A particle in a floor plan of 15 rectangles

· A · · · · ·
· B C D E · ·
F G H I J K L
· · M N O · ·

The columns are 1, 2, 4, 2, 1, 3 and 1 wide, and the rows, from the top, 2, 2, 1 and 1 high. Bound the lowest eigenvalue λ of the continuum −∇² in the lettered region, with ψ = 0 on its walls. Where is the coarse lower bound's slack?

Bounds are rounded outwards (lower ones down, upper ones up). Gaps come from the printed bounds.

Enlarging the region lowers λ, so the enclosing 14×6 box gives λ ≥ π²(1/196 + 1/36) ≥ 0.3245. Rounding it into a disc of the same area 43 also lowers it (Faber–Krahn), so λ ≥ 2.4048²π/43 ≥ 0.4225. Along a wall-to-wall chord of length ℓ, the kinetic energy is at least π²/ℓ² per unit probability. Summed over the axis-parallel chords through a point, 1/ℓ² is 1/196 + 1/25 = 221/4900 in G; 1/81 + 1/25 = 106/2025 in B; 1/196 + 1/16 = 53/784 in H, I and J; 1/81 + 1/16 = 97/1296 in C, D and E; 1/49 + 1/16 = 65/784 in M, N and O; 1/25 + 1/4 = 29/100 in A; and no less in F, K and L. So λ ≥ 221π²/4900 ≥ 0.4451.

The inscribed 7×4 rectangle CDEHIJMNO gives λ ≤ 65π²/784 ≤ 0.8183. A better trial state mixes the normalized ground states of two rectangles, each extended by zero: u₁ on CDEHIJMNO (7×4, level 0.8183) and u₂ on BCDEGHIJ (9×3, level 1.219). Where they overlap, (∫uᵢuⱼ, ∫∇uᵢ·∇uⱼ) is (0.814, 0.602) for u₁u₂. These are rounded to the safe side, and ψ = 20u₁ + 3u₂ has ∫ψ² ≥ 506.68 and ∫|∇ψ|² ≤ 410.531, so λ ≤ 0.8103.

Hersch's method gives each shared edge its own number p, and adds p∫ψ² over that edge to the energy on one side and −p∫ψ² on the other, which changes nothing in total. Each rectangle then separates into intervals with these Robin coefficients at their ends (∞ at walls), and λ is at least the lowest rectangle's level. The table gives each interval's two coefficients and its ground state, with rounded constants and coordinates measured within the rectangle, and adds up the exact levels, each rounded down.

rectangle | x ends: ground state | y ends: ground state | level ≥
A | (∞, ∞): sin(πx/2) | (−1.32, ∞): sinh(1.31(2−y)) | 2.467 − 1.706 = 0.761
B | (∞, −0.38): sin(0.414x) | (0.4, 1.32): sin(0.764(2−y) + 0.52) | 0.171 + 0.583 = 0.754
C | (0.38, 0.13): cos(0.317x − 0.88) | (0.04, ∞): sin(0.810(2−y)) | 0.100 + 0.656 = 0.756
D | (−0.13, 0.88): sin(0.413(2−x) + 0.44) | (−0.03, ∞): sin(0.766(2−y)) | 0.170 + 0.586 = 0.756
E | (−0.88, ∞): sin(0.593(1−x)) | (−0.19, ∞): sin(0.641(2−y)) | 0.351 + 0.411 = 0.762
F | (∞, −3.03): sinh(3.02x) | (∞, ∞): sin(πy) | −9.094 + 9.869 = 0.775
G | (3.03, −0.94): sinh(0.914x + 0.31) | (∞, −0.4): sin(1.26y) | −0.837 + 1.598 = 0.761
H | (0.94, 0.18): sin(0.399x + 0.40) | (0.83, −0.04): cos(0.771y − 0.82) | 0.158 + 0.593 = 0.751
I | (−0.18, 0.83): sin(0.348(2−x) + 0.40) | (0.75, 0.03): cos(0.794y − 0.76) | 0.121 + 0.631 = 0.752
J | (−0.83, 3.01): sinh(0.430(1−x) + 0.14) | (0.96, 0.19): cos(0.972y − 0.78) | −0.186 + 0.945 = 0.759
K | (−3.01, 3.03): sinh(3.01(3−x) + 2.9) | (∞, ∞): sin(πy) | −9.061 + 9.869 = 0.808
L | (−3.03, ∞): sinh(3.02(1−x)) | (∞, ∞): sin(πy) | −9.094 + 9.869 = 0.775
M | (∞, 0.25): sin(0.507x) | (∞, −0.83): sin(0.702y) | 0.257 + 0.492 = 0.749
N | (−0.25, 0.77): sin(0.223(2−x) + 0.28) | (∞, −0.75): sin(0.845y) | 0.049 + 0.713 = 0.762
O | (−0.77, ∞): sin(0.812(1−x)) | (∞, −0.96): sin(0.345y) | 0.659 + 0.119 = 0.778

Hence λ ≥ 0.749, set by M. Subdividing tightens this. Each row below uses the optimal p on its grid for the lower bound, and Rayleigh–Ritz with piecewise biquadratic functions for the upper one. Graded parts grow as 1:3:5:… from both ends.

parts per side | numbers p | functions | lower | upper | gap/upper | time
1 | 19 | 39 | 0.755 | 0.779 | 3.1% | 8 ms
2 equal | 98 | 197 | 0.761 | 0.773 | 1.6% | 20 ms
4 equal | 436 | 873 | 0.7658 | 0.7714 | 0.73% | 50 ms
8 equal | 1832 | 3665 | 0.7683 | 0.7709 | 0.34% | 0.2 s
8 graded | 1832 | 3665 | 0.7694 | 0.7706 | 0.16% | 0.3 s
16 graded | 7504 | 15009 | 0.77021 | 0.77054 | 0.043% | 0.9 s

The certificate's 0.749 closes 93% of the gap between the chords' 0.4451 and the upper bound 0.77054.

With undivided rectangles, the best p makes all 15 levels equal, and their Lagrange multipliers act as probabilities. On the best trial state the 15 inequalities have a total slack of 0.77054 − 0.755 ≈ 0.016. The shares, uncertified, are:

rectangle | multiplier | trial probability | slack
C | 36.8% | 36.4% | 21.2%
H | 28.4% | 28.0% | 35.8%
D | 11.3% | 12.8% | 0.3%
I | 9.6% | 10.6% | 0.5%
M | 6.0% | 5.9% | 10.2%
N | 2.2% | 2.4% | 0.6%
B | 3.4% | 1.9% | 17.2%
E | 0.6% | 0.7% | 0.8%
J | 0.7% | 0.7% | 6.3%
G | 0.7% | 0.5% | 4.2%
A | 0.2% | <0.1% | 1.8%
K | <0.1% | <0.1% | 0.6%
the other three together | 0.1% | 0.1% | 0.5%